H₆⁵⁺ as a stretched octahedron: a lower bound from the local energy, built term by term

An electron moves around these fixed nuclei, with positions (x, y, z) in bohr:
  1: charge 1 at (1.7, 0, 0)
  2: charge 1 at (0, 1.7, 0)
  3: charge 1 at (−1.7, 0, 0)
  4: charge 1 at (0, −1.7, 0)
  5: charge 1 at (0, 0, 2.64)
  6: charge 1 at (0, 0, −2.64)
E is the ground-state energy. In atomic units, without the constant repulsion between the nuclei, H = −∇²/2 + V, where V is the sum over the nuclei of −(charge)/(distance from the nucleus). Write Δ for ∇².
A variational calculation with many Gaussians gives E ≈ −2.5889 (computed). The task is to prove a lower bound without a basis set.

Terms that are alike share a coefficient, and are written as sums:
  Σ is over all the nuclei
  Σ_A is over nuclei 1, 2, 3 and 4
  Σ_B is over nuclei 5 and 6
  Σ_K is over the pairs (1, 2), (1, 4), (2, 3) and (3, 4), 2.4 apart
  Σ_L is over the pairs (1, 5), (1, 6), (2, 5), (2, 6), (3, 5), (3, 6), (4, 5) and (4, 6), 3.1 apart
  Σ_M is over the pairs (1, 3) and (2, 4), 3.4 apart
  Σ_T is over the triples (1, 2, 3), (1, 4, 3), (2, 1, 4) and (2, 3, 4)
  Σ_U is over the triples (1, 2, 5), (1, 2, 6), (1, 4, 5), (1, 4, 6), (2, 3, 5), (2, 3, 6), (3, 4, 5) and (3, 4, 6)
Inside a sum, a, b and d are the electron's distances from the first, second and third nucleus. So |∇a| = 1 and Δa = 2/a, and c = ∇a·∇b is the cosine of the angle between the directions to the two nuclei. Also r² = x² + y² + z².

The local energy of φ = exp(−S) is
  W = Hφ/φ = V + ΔS/2 − |∇S|²/2.
For any state ψ, integration by parts gives ⟨ψ|H − W|ψ⟩ = ∫|∇ψ − ψ∇φ/φ|²/2 ≥ 0, so E ≥ inf W (Barta's inequality). Here S must be finite inside the region. It may have cusps, but no kink across a surface, which would add a delta function to W. W is concave in the coefficients of S, so optimizing them is a convex problem with one constraint for each configuration, and only a few constraints are active. Adding a multiple of f to S changes W at the rate Δf/2 − ∇S·∇f. It can raise the best bound by at most its coefficient times the sum of these rates, weighted by the active constraints' Lagrange multipliers. Limits are for ε → 0⁺. Where W diverges, the constraint is that its leading coefficient is not negative, and the rates are those of that coefficient. The rates use the printed coefficients. Multipliers and optimized values are only computed. The multipliers add up to 1, apart from those where W diverges, and negligible ones are left out. “Proved” means that W ≥ the bound was verified for all configurations by interval arithmetic on boxes, with 1/r as a coordinate far away, and with each pole bounded through its coefficient. Proved bounds are rounded down, and the gaps and their percentages come from the bounds and E as printed.

Start with S = α Σ_A(a) + β Σ_B(a), a product of orbitals on all the nuclei. W's poles at the nuclei must not be negative, so α ≥ 1 and β ≥ 1. But far away all the ∇a are parallel, so |∇S|² tends to at least 36, and the best bound is only −18. S needs each cusp only near its own nucleus.

Each new term comes from a scan of simple ones, with additive constants sized from the variational calculation. Every candidate in turn is added, with all the coefficients roughly optimized, and one is picked by how close its bound comes to the computed E, with a penalty for a long formula. The other candidates shown are sampled afterwards, favouring those that gain, but leaving out any that beat it or nearly tie. Pairs of the candidates shown are tried too, though some may be skipped. A pair is kept only if it looks clearly better than those tried that include the term picked and have no tiny coefficient. The search also tries dropping a term that it added earlier, or changing any additive constant in it. These tries are reported only when they are adopted.

Round 1. About 160 candidates are tried for a term γf, including these:
  f = ln(Σ(exp(−0.8a))), for which, with m for the sum, ∇m = Σ((−0.8 exp(−0.8a))∇a), Δm = Σ((0.64 − 1.6/a) exp(−0.8a)) and Δf = Δm/m − |∇m|²/m².
  f = √(2 + r²), Δf = 3/√(2 + r²) − r²/((2 + r²)√(2 + r²)).
  f = Σ_L(ln(5 + (a − b)²)), Δf = Σ_L(4(a − b)/(a(5 + (a − b)²)) − 4(a − b)/(b(5 + (a − b)²)) + 4(1 − c)/(5 + (a − b)²) + 8(a − b)²(c − 1)/(5 + (a − b)²)²).
  f = 1/Σ(a), for which, with m for the sum, ∇m = Σ((1)∇a), Δm = Σ(2/a) and Δf = 2|∇m|²/m³ − Δm/m².
  f = Σ_M(1/(5 + ab)), Δf = Σ_M(−2a/(b(5 + ab)²) − 2b/(a(5 + ab)²) − 2c/(5 + ab)² + 2a²/(5 + ab)³ + 2b²/(5 + ab)³ + 4abc/(5 + ab)³).
  f = √(5 + r²), Δf = 3/√(5 + r²) − r²/((5 + r²)√(5 + r²)).
  f = Σ_K(1/(a + b)), Δf = Σ_K(−2/(a(a + b)²) − 2/(b(a + b)²) + 4(1 + c)/(a + b)³).
With all the coefficients optimized again:
  f | best γ | bound
  ln(Σ(exp(−0.8a))) | −1.8 | −2.69
  √(2 + r²) | −3.5 | −3.75
  Σ_L(ln(5 + (a − b)²)) | −0.66 | −3.40
  1/Σ(a) | −110 | −11.87
  Σ_M(1/(5 + ab)) | −21 | −3.22
  √(5 + r²) | −5.3 | −3.16
  Σ_K(1/(a + b)) | −8.6 | −5.49
Keep ln(Σ(exp(−0.8a))), so that S = α Σ_A(a) + β Σ_B(a) + γ ln(Σ(exp(−0.8a))).
With γ = −1.8, β = −0.07 and α = 0.113, E ≥ −2.695 is proved, which leaves a gap of 0.11 to the computed E.
At the optimum, the active constraints are:
  (1) (0, 0, 0.7), 1.8 from nuclei 1, 2, 3 and 4: multiplier 0.64
  (2) (0, 2.2, 0), 0.50 from nucleus 2: multiplier 0.36
  (3) (ε, 0, 2.64), on nucleus 5: εW → β − 0.597γ − 1 (to three digits), multiplier 0.021

Round 2. About 140 candidates are tried for a term δf, including these:
  f = Σ_L(1/(5 + ab)), Δf = Σ_L(−2a/(b(5 + ab)²) − 2b/(a(5 + ab)²) − 2c/(5 + ab)² + 2a²/(5 + ab)³ + 2b²/(5 + ab)³ + 4abc/(5 + ab)³).
  f = Σ_L((a − b)³), Δf = Σ_L(−6a²/b + 30a + 6b²/a − 30b − 12ac + 12bc).
  f = Σ_L(1/(2 + ab)), Δf = Σ_L(−2a/(b(2 + ab)²) − 2b/(a(2 + ab)²) − 2c/(2 + ab)² + 2a²/(2 + ab)³ + 2b²/(2 + ab)³ + 4abc/(2 + ab)³).
  f = Σ_M((a − b)²/(a + b)²), Δf = Σ_M(4(a − b)/(a(a + b)²) − 4(a − b)/(b(a + b)²) + 4(1 − c)/(a + b)² − 4(a − b)²/(a(a + b)³) − 4(a − b)²/(b(a + b)³) + 12(1 + c)(a − b)²/(a + b)⁴).
  f = Σ_L(ln(5 + (a − b)²)).
  f = ln(0.5 Σ_A(exp(−a)) + Σ_B(exp(−a))).
  f = Σ_M(ab/(a + b)), Δf = Σ_M(2a/(b(a + b)) + 2b/(a(a + b)) + 2c/(a + b) − 2a(2 + c)/(a + b)² − 2b(2 + c)/(a + b)² + 4ab(1 + c)/(a + b)³).
With all the coefficients optimized again:
  f | rates at (1), (2), (3) | weighted sum | best δ | bound
  Σ_L(1/(5 + ab)) | −0.076, 0.21, −0.50 | 0.016 | 0.17 | −2.692
  Σ_L((a − b)³) | −12, 38, −120 | 3.5 | no gain (meaning under about 1% of what is left to gain)
  Σ_L(1/(2 + ab)) | −0.11, 0.64, −3.1 | 0.095 | no gain
  Σ_M((a − b)²/(a + b)²) | 0.51, 0.079, 0 | 0.35 | 0.17 | −2.647
  Σ_L(ln(5 + (a − b)²)) | 1.7, −0.18, −1.7 | 0.99 | 0.12 | −2.632
  ln(0.5 Σ_A(exp(−a)) + Σ_B(exp(−a))) | −0.0077, 0.098, −0.92 | 0.011 | 1.2 | −2.685
  Σ_M(ab/(a + b)) | −0.081, −0.40, 0 | −0.20 | −0.27 | −2.651
Keep Σ_L(ln(5 + (a − b)²)), so that S = α Σ_A(a) + β Σ_B(a) + γ ln(Σ(exp(−0.8a))) + δ Σ_L(ln(5 + (a − b)²)).
With δ = 0.12, γ = −2.1, β = −0.02 and α = 0.037, E ≥ −2.634 is proved, which leaves a gap of 0.045.

Round 3. About 130 candidates are tried for a term ηf, including these:
  f = Σ_A(√(2 + a²)), Δf = Σ_A(3/√(2 + a²) − a²/((2 + a²)√(2 + a²))).
  f = ln(Σ(1/(3 + a)⁴)), for which, with m for the sum, ∇m = Σ((−4/(3 + a)⁵)∇a), Δm = Σ(20/(3 + a)⁶ − 8/(a(3 + a)⁵)) and Δf = Δm/m − |∇m|²/m².
  f = Σ_T(1/(a + b + d)).
  f = Σ_M((a − b)⁴), Δf = Σ_M(8(a − b)³/a − 8(a − b)³/b + 24(1 − c)(a − b)²).
  f = ln(Σ(exp(−2a))), for which, with m for the sum, ∇m = Σ((−2 exp(−2a))∇a), Δm = Σ((4 − 4/a) exp(−2a)) and Δf = Δm/m − |∇m|²/m².
With all the coefficients optimized again:
  f | best η | bound
  Σ_A(√(2 + a²)) | 0.12 | −2.622
  ln(Σ(1/(3 + a)⁴)) | 0.20 | −2.623
  Σ_T(1/(a + b + d)) | no gain
  Σ_M((a − b)⁴) | no gain
  ln(Σ(exp(−2a))) | −0.0094 | −2.632
Keep Σ_A(√(2 + a²)), so that S = α Σ_A(a) + β Σ_B(a) + γ ln(Σ(exp(−0.8a))) + δ Σ_L(ln(5 + (a − b)²)) + η Σ_A(√(2 + a²)).
With η = 0.12, δ = 0.11, γ = −2.19, β = −0.06 and α = −0.057, E ≥ −2.623 is proved, which leaves a gap of 0.034.

Round 4. About 120 candidates are tried for a term ζf, including these:
  f = Σ_L(a/(5 + b)), Δf = Σ_L(2/(a(5 + b)) − 2a/(b(5 + b)²) − 2c/(5 + b)² + 2a/(5 + b)³).
  f = Σ_M((a − b)⁴).
  f = Σ_L((a − b)⁴), Δf = Σ_L(8(a − b)³/a − 8(a − b)³/b + 24(1 − c)(a − b)²).
  f = Σ_B(a²/(1 + a)), Δf = Σ_B(6/(1 + a) − 6a/(1 + a)² + 2a²/(1 + a)³).
  f = Σ_B(a²/(5 + a)), Δf = Σ_B(6/(5 + a) − 6a/(5 + a)² + 2a²/(5 + a)³).
  f = Σ_U(1/(a + b + d)).
  f = ln(Σ(1/(1 + a²))), for which, with m for the sum, ∇m = Σ((−2a/(1 + a²)²)∇a), Δm = Σ(8a²/(1 + a²)³ − 6/(1 + a²)²) and Δf = Δm/m − |∇m|²/m².
With all the coefficients optimized again:
  f | best ζ | bound
  Σ_L(a/(5 + b)) | −0.16 | −2.622
  Σ_M((a − b)⁴) | −0.00053 | −2.616
  Σ_L((a − b)⁴) | −0.00035 | −2.612
  Σ_B(a²/(1 + a)) | 0.073 | −2.621
  Σ_B(a²/(5 + a)) | 0.22 | −2.620
  Σ_U(1/(a + b + d)) | 0.10 | −2.621
  ln(Σ(1/(1 + a²))) | 0.055 | −2.617
Keep Σ_L((a − b)⁴), so that S = α Σ_A(a) + β Σ_B(a) + γ ln(Σ(exp(−0.8a))) + δ Σ_L(ln(5 + (a − b)²)) + η Σ_A(√(2 + a²)) + ζ Σ_L((a − b)⁴).
With ζ = −0.00035, η = 0.21, δ = 0.08, γ = −2.05, β = −0.074 and α = −0.0942, E ≥ −2.613 is proved, which leaves a gap of 0.024.
At the optimum, the active constraints are:
  (1) (0.5, 0.5, 0), 1.3 from nuclei 1 and 2: multiplier 0.44
  (2) (2.4, 0, 0.7), 0.99 from nucleus 1: multiplier 0.31
  (3) (0, 0, 1.45), 1.2 from nucleus 5: multiplier 0.2
  (4) (0, 1.86, 0), 0.16 from nucleus 2: multiplier 0.05

Round 5. Try other constants in the term Σ_L(ln(5 + (a − b)²)), written as Σ_L(ln((a − b)² + k)):
  k = 1: −2.6342
  k = 2: −2.6319
  k = 10: −2.6032
  k = 30: −2.6004
Keep k = 30, so that S = α Σ_A(a) + β Σ_B(a) + γ ln(Σ(exp(−0.8a))) + δ Σ_L(ln(30 + (a − b)²)) + η Σ_A(√(2 + a²)) + ζ Σ_L((a − b)⁴).
With ζ = −0.0005, η = 0.21, δ = 0.42, γ = −2.13, β = −0.095 and α = −0.102, E ≥ −2.6008 is proved, which leaves a gap of 0.012.

So far, S = −0.102 Σ_A(a) − 0.095 Σ_B(a) − 2.13 ln(Σ(exp(−0.8a))) + 0.42 Σ_L(ln(30 + (a − b)²)) + 0.21 Σ_A(√(2 + a²)) − 0.0005 Σ_L((a − b)⁴)
gives E ≥ −2.6008. The gap is 0.46% of the binding energy, −E.

The search went further. Those steps are left out, as each gained little or was not proved, but they did lead to a better bound. The best one proved is E ≥ −2.5982, which leaves a gap of 0.0093, and comes from
  S = −0.0459 Σ_A(a) − 0.099 Σ_B(a) − 2.247 ln(Σ(exp(−0.8a))) + 0.44 Σ_L(ln(30 + (a − b)²)) + 0.15 Σ_A(√(2 + a²)) − 0.0005 Σ_L((a − b)⁴) + 0.00046 Σ_L((a − b)³) + 0.14 ln(Σ(1/(3 + a)⁴)).